Ising model on the hcp lattice, with J₁, J₁′, J₂, W and h

The infinite hcp lattice consists of the integer points (x, y, z) with x − y ≡ 0 mod 3 for even z and x − y ≡ 1 mod 3 for odd z, with metric R² = x² + xy + y² + 2z². Each site has a spin σ = ±1, and H = Σ J σᵢσⱼ + Σ W σᵢσⱼσₖ − Σ h σᵢ, counting each pair once, with couplings labelled by symmetry class. W acts on every image of the equilateral triangle (0,0,0), (1,1,0), (1,0,1) (6 per site).

class | R² | example | pairs per site
1 | 3 | (0,0,0) to (1,1,0), Δz = 0 | 3
1′ | 3 | (0,0,0) to (1,0,1), Δz = ±1 | 3
2 | 6 | (0,0,0) to (0,2,1) | 3

Bound the ground-state energy per site, E₀, for (J₁, J₁′, J₂, W, h) = (3, 2, 1, 1, 8), (6, 3, 3, −1, 31), (6, −4, 1, 1, 26), (4, −1, 1, −1, 15) and (6, 3, 4, −2, 26).

With spatial averages M = ⟨σ⟩, C = ⟨σᵢσⱼ⟩ and T = ⟨σᵢσⱼσₖ⟩, the energy per site is E = 3J₁C₁ + 3J₁′C₁′ + 3J₂C₂ + 6WT − hM. An inequality that holds in every state of a small cluster can be averaged over all the cluster's symmetry images. That makes it a linear constraint on these moments in any configuration, periodic or not. Below, a, b, c, … are the values on a cluster's sites, in order, and brackets give the classes of their pairs. Each step adds a constraint that the last optimum violates, and minimizes E again. The steps were picked from a wider search, with the final certificate known.

For (3, 2, 1, 1, 8), E = −8M + 9C₁ + 6C₁′ + 3C₂ + 6T. Term by term, E ≥ −32 at the moments (M, C₁, C₁′, C₂, T) = (1, −1, −1, −1, −1).
On the pair a (0,0,0), b (1,0,1) [in class 1′], L₁ = ⟨(1−a)(1−b)⟩ = 1 − 2M + C₁′ ≥ 0. It was −2 at the last optimum; now linear programming gives E ≥ −24 at (0, −1, −1, −1, −1).
On the equilateral triangle a (0,0,0), b (1,1,0), c (−1,2,0) [all pairs in class 1], ⟨(a+b+c)²⟩ = 3 + 6C₁ ≥ 1, as the sum is odd, so L₂ = 1 + 3C₁ ≥ 0. It was −2; now E ≥ −18 at (0, −1/3, −1, −1, −1).
On (0,0,0), (1,1,0), (0,2,1) [ab in class 1; bc in 1′; ac in 2], (a+b+c)² ≥ 1 gives L₃ = 1 + C₁ + C₁′ + C₂ ≥ 0. It was −4/3; now E ≥ −46/3 at (2/3, −1/3, 1/3, −1, −1).
On (0,0,0), (1,1,0) [in class 1], L₄ = ⟨(1−a)(1−b)⟩ = 1 − 2M + C₁ ≥ 0. It was −2/3; now E ≥ −44/3 at (1/3, −1/3, −1/3, −1/3, −1).
On the regular tetrahedron a (2,−1,0), b (0,0,0), c (1,1,0), d (1,0,1) [ab, ac, bc in class 1; abd, acd, bcd in T], ⟨(1−a)(1−b)(1−c)(1+d) + (1+a)(1+b)(1+c)(1+d)⟩ = 2 + 2M + 6C₁ + 6T, so L₅ = 1 + M + 3C₁ + 3T ≥ 0. It was −8/3; now E ≥ −10 at (1/2, 0, 0, −1, −1/2).
On the tetrahedron a (0,0,0), b (1,1,0), c (1,0,1), d (0,2,1), add these lines, whose means follow the arrows:
  −(a + d) → −2M
  ab + cd → 2C₁
  ac + bd → 2C₁′
  2ad → 2C₂
  abc + bcd → 2T
Over 2⁴ states the least sum is −2, so L₆ = 1 − M + C₁ + C₁′ + C₂ + T ≥ 0. It was −1; now E ≥ −8 at (1/3, −1/3, −1/3, 1/9, −1/9).
On (0,0,0), (1,1,0), (1,0,1) [ab in 1; ac, bc in 1′; abc in T], L₇ = ⟨(1−a)(1−b)(1−c)⟩ = 1 − 3M + C₁ + 2C₁′ − T ≥ 0. It was −8/9; now E ≥ −7 at (1/2, 0, 0, 0, −1/2).
On a (0,0,0), b (1,1,0), c (−1,2,0), d (1,0,1), e (0,2,1) [ab, ac, bc, de in 1; ad, bd, be, ce in 1′; ae, cd in 2], ⟨(a+b+c+d+e−2)²⟩ = 9 − 20M + 8C₁ + 8C₁′ + 4C₂ ≥ 1, so L₈ = 2 − 5M + 2C₁ + 2C₁′ + C₂ ≥ 0. It was −1/2; now E ≥ −20/3 at (1/3, 1/9, −1/3, 1/9, −5/9).
The certificate is E + 20/3 = (2/3)L₁ + (3/2)L₅ + (7/3)L₆ + (5/6)L₇ + (2/3)L₈, in which no term is negative. From above, a search of periodic cells suggests σ = −1 only where x − y ≡ 0, 4 mod 9 (6-site cell). Per cell 8 of 18, 12 of 18 and 8 of 18 pairs are antiparallel, which matches the optimum, so E₀ = −20/3.
Relative to the ordering energy (a uniformly random configuration’s energy minus this one’s), 20/3, the gap went 380%, 260%, 170%, 130%, 120%, 50%, 20%, 5.0%, 0, and dropping one constraint reopens it to 5.0% (L₁), 60% (L₅), 32% (L₆), 13% (L₇) or 5.0% (L₈). For general couplings the multipliers are (3J₁′ + 16W + h − 7J₁ − 7J₂)/3 on L₁, (J₁ − 2J₂ + 2W)/2 on L₅, (6J₁′ + 7J₂ + 2W − 2J₁ − h)/3 on L₆, (5J₁ + 12J₁′ − 4J₂ − 14W − 2h)/6 on L₇ and (2J₁ − 6J₁′ + 2J₂ − 2W + h)/3 on L₈. Varying h alone, the proof holds for 6 ≤ h ≤ 21/2. Below 6 the structure is beaten by σ = −1 only where 2x − 5y ≡ 0, 3, 11, 14, 15, 23 mod 24 (16-site cell), with moments (1/4, 1/6, −1/2, 1/6, −7/12).

For (6, 3, 3, −1, 31), E = −31M + 18C₁ + 9C₁′ + 9C₂ − 6T. With L₁ to L₈, E ≥ −76/3 at (1/3, −1/3, 2/3, −1, 1).
On (0,0,0), (0,2,1) [in class 2], L₉ = ⟨(1−a)(1−b)⟩ = 1 − 2M + C₂ ≥ 0. It was −2/3; now E ≥ −409/21 at (1/21, −1/3, 5/21, −19/21, 1).
On the square a (0,0,0), b (1,1,0), c (−1,1,1), d (0,2,1) [ab, cd in 1; ac, bd in 1′; ad, bc in 2], ⟨(a+b+c+d−1)²⟩ = 5 − 8M + 4C₁ + 4C₁′ + 4C₂ ≥ 1, so L₁₀ = 1 − 2M + C₁ + C₁′ + C₂ ≥ 0. It was −2/21; now E ≥ −175/9 at (1/9, −1/3, 1/3, −7/9, 1).
On the sites of L₅, ⟨(1−a)(1−b)(1−c)(1−d) + (1+a)(1+b)(1+c)(1−d)⟩ = 2 − 2M + 6C₁ − 6T, so L₁₁ = 1 − M + 3C₁ − 3T ≥ 0. It was −28/9; now E ≥ −47/3 at (1/3, −1/3, 1/3, −1/3, −1/9).
On a (0,0,0), b (1,1,0), c (−1,2,0), d (1,0,1), e (0,2,1), add:
  −b − 2(d + e) − 3(a + c) → −11M
  2ac + ab + bc + de → 5C₁
  ad + ce → 2C₁′
  2(ae + cd) → 4C₂
  abd + bce + bde → 3T
Over 2⁵ states the least sum is −5, so L₁₂ = 5 − 11M + 5C₁ + 2C₁′ + 4C₂ + 3T ≥ 0. It was −4/3; now E ≥ −15 at (1/3, −1/9, 1/9, −1/3, 1/9).
The certificate is E + 15 = (9/4)L₇ + 2L₉ + 2L₁₀ + (5/2)L₁₁ + (5/4)L₁₂. Take σ = −1 only where x + y + 3z ≡ 0, 2 mod 6 (12-site cell). Per cell 20 of 36, 16 of 36 and 24 of 36 pairs are antiparallel, which matches the optimum, so E₀ = −15.
Relative to the ordering energy, 15, the gap went 69%, 30%, 30%, 4.4%, 0, and dropping one constraint reopens it to 27% (L₉), 3.8% (L₁₀), 30% (L₁₁) or 4.4% (L₁₂). Dropping just L₇ costs nothing. The simpler choice of σ = −1 only at (0,0,0), (1,0,1), (1,3,1), with periods (0,0,2), (2,2,0), (−2,4,0) (8-site cell) has moments (1/4, −1/6, 1/6, −1/2, 1/12), so the certificate's nonzero term is L₇ = 1/3, and it lies (9/4)·(1/3) = 3/4 above the lower bound.

For (6, −4, 1, 1, 26), E = −26M + 18C₁ − 12C₁′ + 3C₂ + 6T. With L₁ to L₁₂, E ≥ −85/3 at (1/3, −1/3, 1, −1/3, −1/9).
On (0,0,0), (1,1,0), (1,0,1) [ab in 1; ac, bc in 1′], (a+b−c)² ≥ 1 gives L₁₃ = 1 + C₁ − 2C₁′ ≥ 0. It was −4/3; now E ≥ −215/9 at (7/9, 5/9, 7/9, 5/9, −1).
On the sites of L₇, L₁₄ = ⟨(1−a)(1−b)(1+c)⟩ = 1 − M + C₁ − 2C₁′ + T ≥ 0. It was −16/9; now E ≥ −181/11 at (5/11, −1/11, 3/11, −1/11, 1/11).
On the regular octahedron a (0,0,0), b (1,1,0), c (−1,2,0), d (1,0,1), e (−1,1,1), f (0,2,1) [ab, ac, bc, de, df, ef in 1; ad, ae, bd, bf, ce, cf in 1′; af, be, cd in 2], ⟨(a+b+c+d+e+f−3)²⟩ = 15 − 36M + 12C₁ + 12C₁′ + 6C₂ ≥ 1, so L₁₅ = 7 − 18M + 6C₁ + 6C₁′ + 3C₂ ≥ 0. It was −4/11; now E ≥ −49/3 at (1/3, −1/3, 1/9, 1/9, −1/9).
The certificate is E + 49/3 = (1/4)L₂ + L₁₁ + (1/8)L₁₂ + (69/8)L₁₄ + (5/6)L₁₅. Take σ = −1 only where y ≡ 0 mod 3 (6-site cell). Per cell 12 of 18, 8 of 18 and 8 of 18 pairs are antiparallel, which matches the optimum, so E₀ = −49/3.
Relative to the ordering energy, 49/3, the gap went 73%, 46%, 0.74%, 0, and dropping one constraint reopens it to 8.2% (L₁₁), 46% (L₁₄) or 0.74% (L₁₅). Dropping just L₂ or L₁₂ costs nothing. As C₁′ = 1/9 + (1/4)L₂ − (1/6)L₁₁ − (1/24)L₁₂ − (3/8)L₁₄ + (1/18)L₁₅, any configuration within ε of E₀ has 1/9 − (1/3)ε ≤ C₁′ ≤ 1/9 + ε.

For (4, −1, 1, −1, 15), E = −15M + 12C₁ − 3C₁′ + 3C₂ − 6T. With L₁ to L₁₅, E ≥ −19/2 at (1/2, 0, 1/3, 0, 1/6).
The certificate is E + 19/2 = (3/2)L₄ + (21/8)L₉ + (21/8)L₁₁ + (15/8)L₁₄ + (1/8)L₁₅. Take σ = −1 only at (0,0,0), (1,3,1), with periods (0,0,2), (2,2,0), (−2,4,0) (8-site cell). Per cell 12 of 24, 8 of 24 and 12 of 24 pairs are antiparallel, which matches the optimum, so E₀ = −19/2.
Relative to the ordering energy, 19/2, dropping one constraint reopens the gap to 42% (L₉), 58% (L₁₁), 6.8% (L₁₄) or 0.48% (L₁₅). Dropping just L₄ costs nothing. For general couplings the multipliers are (3h − 12J₁ − 6J₁′ − 18J₂ − 18W)/2 on L₄, (6J₂ + 3h − 18J₁ − 12J₁′ − 30W)/8 on L₉, (6J₁ + 6J₂ − 6W − h)/8 on L₁₁, (18J₁ + 18J₂ + 30W − 3h)/8 on L₁₄ and (6J₁ + 4J₁′ + 6J₂ + 10W − h)/8 on L₁₅. Varying h alone, the proof holds for 14 ≤ h ≤ 16. Above 16 the structure is beaten by σ = +1 everywhere, with moments (1, 1, 1, 1, 1).

For (6, 3, 4, −2, 26), E = −26M + 18C₁ + 9C₁′ + 12C₂ − 12T. With L₁ to L₁₅, E ≥ −17 at (0, 1/3, −1/3, −1, 2/3).
On the sites of L₆, add:
  ad → C₂
  −(abc + bcd) → −2T
Over 2⁴ states the least sum is −1, so L₁₆ = 1 + C₂ − 2T ≥ 0. It was −4/3; now E ≥ −31/2 at (1/4, 0, 0, −1/2, 1/4).
On a (2,−1,0), b (0,0,0), c (3,0,0), d (1,1,0), e (−1,2,0), f (2,2,0), g (0,3,0), k (1,0,1), l (2,1,1), m (0,2,1), add:
  d − 4(a + b + c + e + f + g) − 9(k + l + m) → −50M
  5(kl + km + lm) + 2(ac + be + fg) − (ab + ad + bd + cd + cf + de + df + dg + eg) → 12C₁
  2(ak + bk + cl + em + fl + gm) → 12C₁′
  4(al + bm + ck + ek + fm + gl) → 24C₂
  −(abk + adk + bdk + cdl + cfl + dem + dfl + dgm + egm) − 3(dkl + dkm + dlm) → −18T
Over 2¹⁰ states the least sum is −28, so L₁₇ = 14 − 25M + 6C₁ + 6C₁′ + 12C₂ − 9T ≥ 0. It was −1/2; now E ≥ −77/5 at (1/5, −1/15, 1/15, −3/5, 1/5).
The certificate is E + 77/5 = (6/5)L₉ + (39/5)L₁₀ + 3L₁₁ + (3/5)L₁₆ + (1/5)L₁₇. Take σ = −1 only at (0,0,0), (2,2,0), (3,3,0), (1,4,0), (1,0,1), (−1,1,1), (2,1,1), (0,5,1), with periods (0,0,2), (4,−2,0), (1,7,0) (20-site cell). Per cell 32 of 60, 28 of 60 and 48 of 60 pairs are antiparallel, which matches the optimum, so E₀ = −77/5.
Relative to the ordering energy, 77/5, the gap went 10%, 0.65%, 0, and dropping one constraint reopens it to 1.1% (L₉), 11% (L₁₀), 21% (L₁₁), 1.7% (L₁₆) or 0.65% (L₁₇). As C₁′ = 1/15 − (17/10)L₉ + (1/5)L₁₀ − (1/3)L₁₁ − (1/10)L₁₆ + (2/15)L₁₇, any configuration within ε of E₀ has 1/15 − (17/12)ε ≤ C₁′ ≤ 1/15 + (2/3)ε.

The searches whose results were kept took 2 s.